Sums of squares for the gap of a 4-state chain with a matrix-product ground state

On an infinite chain with the states |0⟩, |1⟩, |2⟩, |3⟩, Ω has amplitudes ⋯A(s₁)A(s₂)⋯, where
A(0) = [[1,−1], [2,0]]
A(1) = [[1,−2], [1,−2]]
A(2) = [[2,1], [2,1]]
A(3) = [[1,1], [0,2]]
In H = Σhᵢ, each h projects 2 adjacent sites on the kernel of their density matrix in Ω. Bound the bulk gap Δ.

All bounds are rounded outwards (lower ones down, upper ones up). The percentage width comes from the printed bounds, as does the percentage after “at least”, which is rounded down.

The entries of A(s₁)A(s₂) give the 2-site states that occur in Ω:
(1,1): −|00⟩ + |03⟩ − 3|10⟩ − |11⟩ − 2|12⟩ + |13⟩ + 4|20⟩ + 3|21⟩ + 6|22⟩ + 2|23⟩ + 3|30⟩ + 2|31⟩ + 4|32⟩ + |33⟩
(1,2): −|00⟩ − |03⟩ − |10⟩ + 2|11⟩ − |12⟩ − 3|13⟩ − 2|20⟩ − 6|21⟩ + 3|22⟩ + 4|23⟩ − |30⟩ − 4|31⟩ + 2|32⟩ + 3|33⟩
(2,1): 2|00⟩ + 2|01⟩ + 4|02⟩ + 2|03⟩ − 3|10⟩ − |11⟩ − 2|12⟩ + |13⟩ + 4|20⟩ + 3|21⟩ + 6|22⟩ + 2|23⟩ + 4|30⟩ + 2|31⟩ + 4|32⟩
(2,2): −2|00⟩ − 4|01⟩ + 2|02⟩ + 2|03⟩ − |10⟩ + 2|11⟩ − |12⟩ − 3|13⟩ − 2|20⟩ − 6|21⟩ + 3|22⟩ + 4|23⟩ − 4|31⟩ + 2|32⟩ + 4|33⟩
They span 4 of 16 dimensions. Products of length 1 span all 2×2 matrices and 2 sites have exactly 4 zero-energy states. So on any longer stretch those differ only by their end indices, and Ω is the infinite chain's only one. The range of h is the orthogonal complement, spanned by these orthogonal vectors (squared norms in brackets):
φ₁ = |10⟩ − |13⟩ + |20⟩ (3)
φ₂ = |10⟩ + |13⟩ + |23⟩ (3)
φ₃ = |11⟩ + |21⟩ − |31⟩ (3)
φ₄ = |12⟩ + |22⟩ − |32⟩ (3)
φ₅ = |00⟩ − |01⟩ − |03⟩ + |10⟩ + |11⟩ − |20⟩ + |22⟩ − |23⟩ + |31⟩ + |32⟩ (10)
φ₆ = |00⟩ − |02⟩ + |03⟩ + |12⟩ + |13⟩ + |20⟩ − |21⟩ − |23⟩ − |31⟩ + |32⟩ (10)
φ₇ = |00⟩ − 2|01⟩ + |02⟩ − |03⟩ − 2|10⟩ + 2|11⟩ − |12⟩ + |13⟩ + 3|20⟩ − |21⟩ + |23⟩ − 4|30⟩ + |31⟩ − |32⟩ − 2|33⟩ (50)
φ₈ = |00⟩ − |01⟩ − 2|02⟩ + |03⟩ − |10⟩ + |11⟩ + 2|12⟩ − 2|13⟩ − |20⟩ − |22⟩ + 3|23⟩ + 2|30⟩ + |31⟩ + |32⟩ − 4|33⟩ (50)
φ₉ = 6|00⟩ − 6|01⟩ − 6|03⟩ − |10⟩ − 9|11⟩ − |13⟩ + 3|21⟩ + 2|23⟩ − 6|31⟩ (240)
φ₁₀ = 6|00⟩ − 6|02⟩ + 6|03⟩ + |10⟩ − 9|12⟩ − |13⟩ − 2|20⟩ + 3|22⟩ − 6|32⟩ (240)
φ₁₁ = 36|00⟩ − 6|01⟩ − 12|02⟩ − 24|03⟩ − 21|10⟩ + 31|11⟩ + 12|12⟩ + 3|13⟩ + 24|20⟩ − 5|21⟩ − 36|22⟩ + 18|23⟩ + 42|30⟩ + 26|31⟩ − 24|32⟩ + 66|33⟩ (13200)
φ₁₂ = 24|00⟩ + 12|01⟩ − 6|02⟩ + 36|03⟩ − 3|10⟩ − 12|11⟩ + 31|12⟩ − 21|13⟩ − 18|20⟩ + 36|21⟩ − 5|22⟩ + 24|23⟩ − 66|30⟩ + 24|31⟩ + 26|32⟩ + 42|33⟩ (13200)

The transfer map E(X) = ΣA(s)XA(s)ᵀ is [[7,0,0,7], [7,2,−2,7], [7,−2,2,7], [9,0,0,9]] on X₁₁,X₁₂,X₂₁,X₂₂. From x²(x − 4)(x − 16) = 0 its top eigenvalue is λ = 16, with left eigenvector L = diag(1, 1) and right R = [[7,7], [7,9]]. The next in modulus is 4, so the correlation length is 0.721.

Upper bound. Superpose, with phases zˣ = e^(ikx), the states in which site x has B in place of A, where B(0) = 2e₁₂ + 3e₂₂, B(1) = e₂₂, B(2) = 2e₁₂ − e₂₁, B(3) = e₁₂ − e₂₁ in matrix units eᵢⱼ. A term of H feels only the copies with B under it, and each φ contributes:
φ | N = ⟨φ|BA + zAB⟩ | tr(N†LNR)/‖φ‖²
φ₁ | (4−2z)e₁₁ + 2ze₁₂ + (1−2z)e₂₁ + (−1+2z)e₂₂ | 130/3 − (8/3) cos k
φ₂ | ze₁₁ + (4−z)e₁₂ + (1+z)e₂₁ + (1−z)e₂₂ | 178/3 − (20/3) cos k
φ₃ | e₁₁ + (−2−2z)e₁₂ + e₂₁ + (−2−3z)e₂₂ | 49 + (110/3) cos k
φ₄ | (2+2z)e₁₁ + (1+4z)e₁₂ + (2+3z)e₂₁ + (1+6z)e₂₂ | 351 + (670/3) cos k
φ₅ | (5−2z)e₁₁ + (−3−9z)e₁₂ + (3−2z)e₂₁ + (−2−7z)e₂₂ | 347/2 − 27 cos k
φ₆ | (3+4z)e₁₁ + (5+6z)e₁₂ + (2+3z)e₂₁ + (3+7z)e₂₂ | 2261/10 + (1012/5) cos k
φ₇ | (5+2z)e₁₁ + (7+4z)e₁₂ + (6+5z)e₂₁ + (7+9z)e₂₂ | 841/10 + (392/5) cos k
φ₈ | −7e₁₁ + (5+5z)e₁₂ + (−7+4z)e₂₁ + (6+11z)e₂₂ | 2199/50 + (7/25) cos k
φ₉ | (12−10z)e₁₁ + (8+16z)e₁₂ + (8−4z)e₂₁ + (8+28z)e₂₂ | 2803/60 + (529/15) cos k
φ₁₀ | (−8−17z)e₁₁ + (12−49z)e₁₂ + (−8−11z)e₂₁ + (8−13z)e₂₂ | 2512/15 − (404/15) cos k
φ₁₁ | (88−30z)e₁₁ + (−20+280z)e₁₂ + (88−36z)e₂₁ + (−104+456z)e₂₂ | 191797/1100 − (4261/825) cos k
φ₁₂ | (20−37z)e₁₁ + (88−209z)e₁₂ + (104−135z)e₂₁ + (88−189z)e₂₂ | 7033/55 − (17287/165) cos k
The sum 85072/55 + (22173/55) cos k, over λ²tr(LR) = 4096, is the energy per site: 0.4761 at k = 0. Less their component 27/128 along Ω, copies 0,1,2,3 sites apart overlap by 0.678, 0.281, 153/2048, 153/8192, and the Fourier sum of all overlaps is the squared norm per site, 1.439. So Δ ≤ 0.331. The single mode Σₓe^(ikx)(Oₓ − ⟨O⟩)Ω with O = |0⟩⟨2| and k = 0 gives 0.575. Optimizing B on 1, 2, 3, 4 sites (12, 48, 192, 768 parameters, 5 s) gives Δ ≤ 0.307956, 0.307956, 0.307956, 0.307956 at k = 0.

Lower bounds. Let εₘ be the least nonzero level of m consecutive terms with open ends. Terms more than 1 apart commute, so their products are ≥ 0, and ‖h‖ ≤ 1. Squaring the block and adding its translates, as Knabe did, then gives Δ ≥ (mεₘ − 1)/(m − 1). Gosset and Mozgunov's weights j(m + 1 − j) on the terms give (25/18)(ε₃ − 3/10) at m = 3. More flexibly, a semidefinite program makes Σᵢⱼhᵢhⱼ/(m − |i − j|) − γΣhᵢ/m + Y⊗1 − 1⊗Y ≥ 0 on the block, where Y acts on the excited states of m − 1 terms, within each class of strings that they connect. Over all translates Y cancels and only distant products are missing, so H² ≥ γH and Δ ≥ γ.
m | largest matrix | εₘ ≥ | Knabe | Gosset–Mozgunov | unknowns in Y | γ | seconds
2 | 64 | 0.4897 | none | none | 78 | 0.307955 | 0.05
3 | 256 | 0.4057 | 0.108 | 0.146 | – | not run | 0.03

What mattered at m = 2. Each version of that inequality is limited by a worst block state (uncertified), whose products at distance 0, 1, … add up to about the best γ, in units of its energy.
version | products by distance | γ
Y = 0 | 1.000, −1.021 | none
full | 1.000, −0.692 | 0.307955

So 0.307955 ≤ Δ ≤ 0.307956, a width of under 0.001% of the upper bound. The level ε₃ exceeds Δ by at least 31%. A ring of 7 sites has gap 0.307956 (uncertified).